A particle in a floor plan of ten rectangles

· · · A ·
· B C D ·
E F G H I
· J · · ·

The columns are 4, 1, 1, 3 and 3 wide, and the rows, from the top, 3, 4, 4 and 3 high. Bound the lowest eigenvalue λ of the continuum −∇² in the lettered region, with ψ = 0 on its walls. Is the five-point finite-difference eigenvalue a bound here?

Bounds are rounded outwards (lower ones down, upper ones up). Gaps and percentages come from the printed bounds.

Enlarging the region lowers λ, so the enclosing 12×14 box gives λ ≥ π²(1/144 + 1/196) ≥ 0.1188. Rounding it into a disc of the same area 80 also lowers it (Faber–Krahn), so λ ≥ 2.4048²π/80 ≥ 0.2271. Along a wall-to-wall chord of length ℓ, the kinetic energy is at least π²/ℓ² per unit probability. Summed over the axis-parallel chords through a point, 1/ℓ² is 1/144 + 1/121 = 265/17424 in F and H; 1/144 + 1/64 = 13/576 in G; 1/121 + 1/25 = 146/3025 in B and D; 1/64 + 1/25 = 89/1600 in C; 1/144 + 1/16 = 5/72 in E and I; 1/121 + 1/9 = 130/1089 in A; and no less in J. So λ ≥ 265π²/17424 ≥ 0.1501.

The inscribed 5×8 rectangle BCDFGH gives λ ≤ 89π²/1600 ≤ 0.5490. A better trial state mixes the normalized ground states of three rectangles, each extended by zero: u₁ on BCDFGH (5×8, level 0.5490), u₂ on EFGHI (12×4, level 0.6854) and u₃ on ADH (3×11, level 1.179). Where they overlap, (∫uᵢuⱼ, ∫∇uᵢ·∇uⱼ) is (0.469, 0.105) for u₁u₂; (0.638, 0.305) for u₁u₃; (0.233, 0.0351) for u₂u₃. These are rounded to the safe side, and ψ = 10u₁ + 6u₂ + u₃ has ∫ψ² ≥ 208.836 and ∫|∇ψ|² ≤ 99.8746, so λ ≤ 0.4783.

Hersch's method gives each shared edge its own number p, and adds p∫ψ² over that edge to the energy on one side and −p∫ψ² on the other, which changes nothing in total. Each rectangle then separates into intervals with these Robin coefficients at their ends (∞ at walls), and λ is at least the lowest rectangle's level. The table gives each interval's two coefficients and its ground state, with rounded constants and coordinates measured within the rectangle, and adds up the exact levels, each rounded down.

rectangle | x ends: ground state | y ends: ground state | level ≥
A | (∞, ∞): sin(πx/3) | (−0.85, ∞): sinh(0.839(3−y)) | 1.096 − 0.704 = 0.392
B | (∞, −0.78): sin(0.795x) | (−0.49, ∞): sinh(0.467(4−y)) | 0.631 − 0.219 = 0.412
C | (0.78, −0.22): cos(0.571x − 0.94) | (−0.16, ∞): sin(0.251(4−y)) | 0.326 + 0.062 = 0.388
D | (0.22, ∞): sin(0.635(3−x)) | (−0.22, 0.85): sinh(0.127(4−y) + 0.15) | 0.402 − 0.017 = 0.385
E | (∞, −0.5): sinh(0.479x) | (∞, ∞): sin(πy/4) | −0.230 + 0.616 = 0.386
F | (0.5, −0.26): sin(0.319x + 0.57) | (3.07, 0.49): sin(0.535y + 0.17) | 0.101 + 0.286 = 0.387
G | (0.26, −0.07): cos(0.402x − 0.57) | (∞, 0.16): sin(0.474y) | 0.161 + 0.224 = 0.385
H | (0.07, 0.53): cos(0.378x − 0.18) | (∞, 0.22): sin(0.497y) | 0.142 + 0.246 = 0.388
I | (−0.53, ∞): sinh(0.471(3−x)) | (∞, ∞): sin(πy/4) | −0.222 + 0.616 = 0.394
J | (∞, ∞): sin(πx) | (∞, −3.07): sinh(3.07y) | 9.869 − 9.425 = 0.444

Hence λ ≥ 0.385, set by D and G. Subdividing tightens this. Each row below uses the optimal p on its grid for the lower bound, and Rayleigh–Ritz with piecewise biquadratic functions for the upper one. Graded parts grow as 1:3:5:… from both ends.

parts per side | numbers p | functions | lower | upper | gap/upper | time
1 | 11 | 23 | 0.389 | 0.433 | 10% | 7 ms
2 equal | 62 | 125 | 0.399 | 0.425 | 6.1% | 20 ms
4 equal | 284 | 569 | 0.409 | 0.423 | 3.3% | 40 ms
8 equal | 1208 | 2417 | 0.4152 | 0.4210 | 1.4% | 0.1 s
8 graded | 1208 | 2417 | 0.4177 | 0.4205 | 0.67% | 0.1 s
16 graded | 4976 | 9953 | 0.41954 | 0.42031 | 0.18% | 0.6 s

The certificate's 0.385 closes 82% of the gap between Faber–Krahn's 0.2271 and the upper bound 0.42031.

On a box, the five-point Laplacian always underestimates λ. On this region it gives, in floating point:

spacing | inner points | eigenvalue | verdict
1/2 | 269 | 0.42665 | too high
1/3 | 643 | 0.42443 | too high
1/4 | 1177 | 0.42327 | too high
1/6 | 2725 | 0.42213 | too high
1/8 | 4913 | 0.42158 | too high
1/12 | 11209 | 0.42106 | too high

So it is not a lower bound here.